A one-dimensional mixture of four Bose gases and one Fermi gas with contact repulsion

Spinless particles fill an infinite line, with ħ = 1, total density 1 and pair potentials λc δ(x − x′). We bound the ground-state energy per particle, E, at λ = 0.05, 0.2, 1 and 10.

Species | Density | Mass | c with A | c with B | c with C | c with D | c with E
A (boson) | 0.1 | 1 | 4 | 1 | 2 | 0 | 0
B (boson) | 0.2 | 1 | 1 | 8 | 2 | 0 | 1
C (boson) | 0.2 | 1 | 2 | 2 | 3 | 3 | 2
D (boson) | 0.2 | 1 | 0 | 0 | 3 | 6 | 4
E (fermion) | 0.3 | 1 | 0 | 1 | 2 | 4 | –

Bounds on E and e(γ) are rounded outwards (lower ones down, upper ones up). Gaps come from the printed numbers.

A Lieb–Liniger gas of density n, inverse mass μ and coupling g has the energy density μn³e(γ)/2, with γ = g/(μn). Here e rises from γ at weak coupling to π²/3, and is enclosed from its integral equation, at the unrounded γ. The lowest state of any symmetry is bosonic, so this is a lower bound for any set of species that share μ and g. Split H into such pieces, where the μ's of those that hold a species add to at most its 1/mass, and the g's of those that hold a pair to at most its λc. The pieces' energies add to a lower bound. Like fermions never meet, so their coupling counts as ∞.

λ | Piece | n | μ | g | γ | e(γ) ≥ | Energy
0.05 | ABC | 0.5 | 0.33 | 0.05 | 0.303 | 0.2381 | 0.00491
0.05 | CDE | 0.7 | 0.093 | 0.1 | 1.54 | 0.8768 | 0.01398
0.05 | BE | 0.5 | 0.027 | 0.05 | 3.70 | 1.521 | 0.00257
0.05 | DE | 0.5 | 0.053 | 0.1 | 3.77 | 1.536 | 0.00509
0.05 | A | 0.1 | 0.67 | 0.15 | 2.24 | 1.130 | 0.00038
0.05 | B | 0.2 | 0.643 | 0.3 | 2.33 | 1.160 | 0.00298
0.05 | D | 0.2 | 0.854 | 0.1 | 0.585 | 0.4172 | 0.00143
0.05 | E | 0.3 | 0.827 | ∞ | ∞ | 3.289 | 0.03672
So E ≥ 0.0680. Unused coupling: AC 0.05, BC 0.05, CD 0.05.
0.2 | ABC | 0.5 | 0.45 | 0.2 | 0.889 | 0.5835 | 0.0164
0.2 | CDE | 0.7 | 0.35 | 0.4 | 1.63 | 0.9151 | 0.0549
0.2 | BE | 0.5 | 0.093 | 0.2 | 4.30 | 1.644 | 0.0096
0.2 | DE | 0.5 | 0.2 | 0.4 | 4.00 | 1.584 | 0.0198
0.2 | A | 0.1 | 0.55 | 0.6 | 10.9 | 2.371 | 0.0007
0.2 | B | 0.2 | 0.457 | 1.2 | 13.1 | 2.491 | 0.0046
0.2 | D | 0.2 | 0.45 | 0.4 | 4.44 | 1.671 | 0.0030
0.2 | E | 0.3 | 0.357 | ∞ | ∞ | 3.289 | 0.0159
So E ≥ 0.124. Unused coupling: AC 0.2, BC 0.2, CD 0.2.
1 | ABC | 0.5 | 0.43 | 1 | 4.65 | 1.709 | 0.0459
1 | CDE | 0.7 | 0.567 | 2 | 5.04 | 1.775 | 0.1726
1 | BE | 0.5 | 0.14 | 1 | 14.3 | 2.543 | 0.0223
1 | DE | 0.5 | 0.289 | 2 | 13.8 | 2.524 | 0.0456
1 | A | 0.1 | 0.57 | 3 | 52.6 | 3.053 | 0.0009
1 | B | 0.2 | 0.43 | 6 | 69.8 | 3.109 | 0.0053
1 | D | 0.2 | 0.144 | 2 | 69.4 | 3.108 | 0.0018
1 | E | 0.3 | 0.004 | ∞ | ∞ | 3.289 | 0.0002
So E ≥ 0.294. Unused coupling: AC 1, BC 1, CD 1.
10 | CDE | 0.7 | 1 | 20 | 28.6 | 2.875 | 0.4931
10 | AB | 0.3 | 1 | 10 | 33.3 | 2.929 | 0.0395
So E ≥ 0.532. Unused coupling: AA 30, AC 20, BB 70, BC 20, BE 10, CC 10, CD 10, DD 40, DE 20.

From above, a group of species shares one Lieb–Liniger wavefunction, with μ averaged over its particles and g over its pairs. Groups that overlap are independent, and add the mean field λc n n′ for each two of their species. Separate domains divide the line; n is then the density inside one, and its energy is weighted by its share.

λ | Group | Domain (share) | n | μ | g | γ | e(γ) ≤ | Energy
0.05 | A | 1 (1) | 0.1 | 1 | 0.2 | 2.00 | 1.051 | 0.00053
0.05 | B | 1 (1) | 0.2 | 1 | 0.4 | 2.00 | 1.051 | 0.00420
0.05 | CD | 1 (1) | 0.4 | 1 | 3/16 | 0.469 | 0.3467 | 0.01109
0.05 | E | 1 (1) | 0.3 | 1 | ∞ | ∞ | 3.290 | 0.04442
Mean field adds 0.02800, so E ≤ 0.0883.
0.2 | A | 1 (1) | 0.1 | 1 | 0.8 | 8.00 | 2.147 | 0.0011
0.2 | B | 1 (1) | 0.2 | 1 | 1.6 | 8.00 | 2.147 | 0.0086
0.2 | CD | 1 (1) | 0.4 | 1 | 0.75 | 1.88 | 1.007 | 0.0322
0.2 | E | 1 (1) | 0.3 | 1 | ∞ | ∞ | 3.290 | 0.0444
Mean field adds 0.1120, so E ≤ 0.199.
1 | AC | 1 (0.65) | 6/13 | 1 | 8/3 | 5.78 | 1.888 | 0.0603
1 | E | 1 (0.65) | 6/13 | 1 | ∞ | ∞ | 3.290 | 0.1051
1 | B | 2 (0.35) | 4/7 | 1 | 8 | 14.0 | 2.532 | 0.0827
1 | D | 2 (0.35) | 4/7 | 1 | 6 | 10.5 | 2.345 | 0.0766
Mean field adds 0.1846, so E ≤ 0.510.
10 | A | 1 (0.41) | 10/41 | 1 | 40 | 164 | 3.212 | 0.0096
10 | E | 1 (0.41) | 30/41 | 1 | ∞ | ∞ | 3.290 | 0.2642
10 | B | 2 (0.33) | 20/33 | 1 | 80 | 132 | 3.193 | 0.1173
10 | D | 2 (0.33) | 20/33 | 1 | 60 | 99.0 | 3.161 | 0.1161
10 | C | 3 (0.26) | 10/13 | 1 | 30 | 39.0 | 2.978 | 0.1762
So E ≤ 0.684.

Method | λ = 0.05 | λ = 0.2 | λ = 1 | λ = 10
E ≥, pieces of one species (0.05 s per λ) | 0.0546 | 0.067 | 0.079 | 0.084
E ≥, pieces of up to two species (0.1 s) | 0.0647 | 0.107 | 0.215 | 0.298
E ≥, pieces of up to three species (0.2 s) | 0.0680 | 0.124 | 0.294 | 0.532
E ≥, pieces of up to four species (0.2 s) | 0.0680 | 0.124 | 0.294 | 0.532
E ≥, pieces of up to five species (0.2 s) | 0.0680 | 0.124 | 0.294 | 0.532
E ≤, all independent | 0.0887 | 0.204 | 0.760 | 6.885
E ≤, one group | 1.6450 | 1.645 | 1.645 | 1.645
E ≤, all apart | 0.2575 | 0.519 | 1.042 | 1.552
E ≤, best grouping | 0.0883 | 0.199 | 0.510 | 0.684
best gap/upper bound | 23% | 38% | 42% | 22%